Contact forces on a line: energy bounds for AAB, ABB and AABB with masses 4 : 1

Particles on a continuous line, at zero total momentum, have H = Σpᵢ²/2mᵢ − Σgᵢⱼ δ(xᵢ − xⱼ), with ħ = 1, masses m_A = 4 and m_B = 1, and couplings g_AA = 1, g_AB = 4 and g_BB = 1. Like particles are bosons. Bound the bottom E of the spectrum of AAB, ABB and AABB, and test its stability.

Bounds given as decimals are rounded outwards (lower ones down, upper ones up), and decimal values of ε down. Percentages come from the printed numbers.

Pairs. If the kinetic energy is shared out as Σaᵢⱼpᵢⱼ², with pᵢⱼ conjugate to xᵢ − xⱼ, each attractive pair contributes at least −g²/4a. With μ the reduced mass, the naive a = 1/[2μ(N − 1)], for N particles, drops the pairs' overall motion, and Hall and Post's a = (mᵢ + mⱼ)/(2μΣm) does not. Their optimized version also mixes spectators' momenta into each pᵢⱼ (particles are numbered alphabetically). Percentages are gaps to the best upper bound, relative to its size.
For AAB, the attractive pairs AA and AB get a = (1/8, 5/16) and E ≥ −2 + 2 × (−64/5) = −138/5 (52%), or a = (2/9, 25/72) and E ≥ −9/8 + 2 × (−288/25) ≥ −24.17 (33%). With p₁₂ = (p₁ − p₂)/2 and p₁₃ = (p₁ − p₃)/2 + (1/11)p₂, the shares can be a = (0.10122, 0.44448), rounded down, and E ≥ −20.47 (13%).
For ABB, the attractive pairs AB and BB get a = (5/16, 1/2) and E ≥ 2 × (−64/5) − 1/2 = −261/10 (77%), or a = (25/48, 1/3) and E ≥ 2 × (−192/25) − 3/4 ≥ −16.11 (9.4%). With p₁₂ = (p₁ − p₂)/2 + (7/20)p₃ and p₂₃ = (p₂ − p₃)/2, the shares can be a = (0.5671, 0.1805), rounded down, and E ≥ −15.50 (5.2%).
For AABB, the attractive pairs AA, AB and BB get a = (1/12, 5/24, 1/3) and E ≥ −3 + 4 × (−96/5) − 3/4 = −1611/20 (99%), or a = (1/5, 5/16, 1/5) and E ≥ −5/4 + 4 × (−64/5) − 5/4 = −537/10 (33%). With p₁₂ = (p₁ − p₂)/2, p₁₃ = (p₁ − p₃)/2 + (1/6)p₂ + (11/42)p₄ and p₃₄ = (p₃ − p₄)/2, the shares can be a = (0.080332, 0.38175, 0.11357), rounded down, and E ≥ −47.23 (17%).

Orderings. Cut space into the orderings of the particles, and split each contact's g into shares y and y′ for the two orderings that meet there. In one ordering, give the particles numbers u that step up by y from left to right. Completing the squares |∂ᵢΨ + 2mᵢuᵢΨ|², with Σmu shifted to 0, absorbs those shares and leaves the energy ε = −2[Σmu² − (Σmu)²/Σm], so E ≥ min ε. One choice is y = g/2. Another is Barta's, 2mᵢuᵢ = −∂ᵢ ln ψ for ψ = exp(−Σκᵢⱼ|xᵢ − xⱼ|) with κ = μg, and then ε is ψ's local energy. Mirror images are counted together.
For AAB, κ = 2 (AA) and 16/5 (AB).
ordering | ε for y = g/2 | 2mu from ψ | its ε
AAB | −10 | −26/5, −6/5, 32/5 | −601/25
ABA | −64 | −26/5, 0, 26/5 | −169/25
Halving is limited by ABA, where u = (0, 2, 4) and E ≥ −2[68 − 18²/9] = −64 (252%). Barta's choice is limited by AAB, and gives E ≥ −601/25 (32%).
For ABB, κ = 16/5 (AB) and 1/2 (BB).
ordering | ε for y = g/2 | 2mu from ψ | its ε
ABB | −55/4 | −32/5, 27/10, 37/10 | −15.61
BAB | −16 | −37/10, 0, 37/10 | −13.69
Halving is limited by BAB, where u = (0, 2, 4) and E ≥ −2[32 − 12²/6] = −16 (8.6%). Barta's choice is limited by ABB, and gives E ≥ −15.61 (6.0%).
For AABB, κ = 2 (AA), 16/5 (AB) and 1/2 (BB).
ordering | ε for y = g/2 | 2mu from ψ | its ε
AABB | −85/4 | −42/5, −22/5, 59/10, 69/10 | −1049/20
ABAB | −464/5 | −42/5, −1/2, 2, 69/10 | −133/4
ABBA | −325/4 | −42/5, −1/2, 1/2, 42/5 | −17.89
BAAB | −85/4 | −69/10, −2, 2, 69/10 | −48.61
Halving is limited by ABAB, where u = (0, 2, 4, 6) and E ≥ −2[104 − 24²/10] = −464/5 (129%). Barta's choice is limited by AABB, and gives E ≥ −1049/20 (30%).

Best shares. Maximizing min ε, with y + y′ ≥ g at each contact, is a convex problem, whose solution is rounded here. The last column compares its multipliers with the orderings' probabilities in the best one-term trial state, each rounded so that they add up to 1. For AAB:
ordering | y | ε | probability
AAB | 0.5, 2.92 | −18.87 | 0.755 / 0.678
ABA | 1.08, 1.08 | −18.67 | 0.245 / 0.322
So E ≥ −18.87, and with six decimals in y, E ≥ −18.82 (3.5%, 0.05 s).
For ABB:
ordering | y | ε | probability
ABB | 2.081, 0.5 | −14.74 | 0.553 / 0.540
BAB | 1.919, 1.919 | −14.74 | 0.447 / 0.460
So E ≥ −14.74, and with six decimals in y, E ≥ −14.7354 (0.056%, 0.01 s).
For AABB:
ordering | y | ε | probability
AABB | 0.5, 3.03, 0.5 | −41.13 | 0.328 / 0.286
ABAB | 1.08, 0.97, 2.65 | −41.05 | 0.314 / 0.343
ABBA | 1.35, 0.5, 1.35 | −41.21 | 0.081 / 0.115
BAAB | 2.92, 0.5, 2.92 | −41.20 | 0.277 / 0.256
So E ≥ −41.21, and with six decimals in y, E ≥ −41.13 (1.6%, 0.02 s).

Upper bounds. The state exp(−Σ c × gap between neighbours) is continuous if each rate c depends only on the two groups that the gap separates, and an ordering then has weight Π1/c, as does its mirror image.
For AAB, ψ has c = 26/5 (A|AB) and 32/5 (B|AA), and the weighted mean of its ε gives E ≤ −611/35. Rates (6.2, 5.9) give −18.02, and a sum of six such terms gives −18.19 (0.3 s).
For ABB, ψ has c = 32/5 (A|BB) and 37/10 (B|AB), and the weighted mean of its unrounded ε gives E ≤ −14.71. Rates (6.3, 3.7) give −14.7237, and a sum of six such terms gives −14.7271 (0.08 s).
For AABB, ψ has c = 42/5 (A|ABB), 69/10 (B|AAB), 64/5 (AA|BB) and 89/10 (AB|AB), and the weighted mean of its unrounded ε gives E ≤ −39.28. Rates (9.7, 6.5, 12, 10) give −40.20, and a sum of six such terms gives −40.48 (1.0 s).

Result. The same method bounds the fragments, whose energies are the break-up thresholds. For AAB, −18.82 ≤ E ≤ −18.19. The thresholds obey E(AB) ≥ −32/5 and E(AA) ≥ −1, so AAB is stable by at least 11. For ABB, −14.7354 ≤ E ≤ −14.7271. The thresholds obey E(AB) ≥ −32/5 and E(BB) ≥ −1/4, so ABB is stable by at least 8.3. For AABB, −41.13 ≤ E ≤ −40.48. The thresholds obey E(AAB) ≥ −18.82, E(ABB) ≥ −14.74, E(AB) + E(AB) ≥ −12.80 and E(BB) + E(AA) ≥ −1.25, so AABB is stable by at least 21.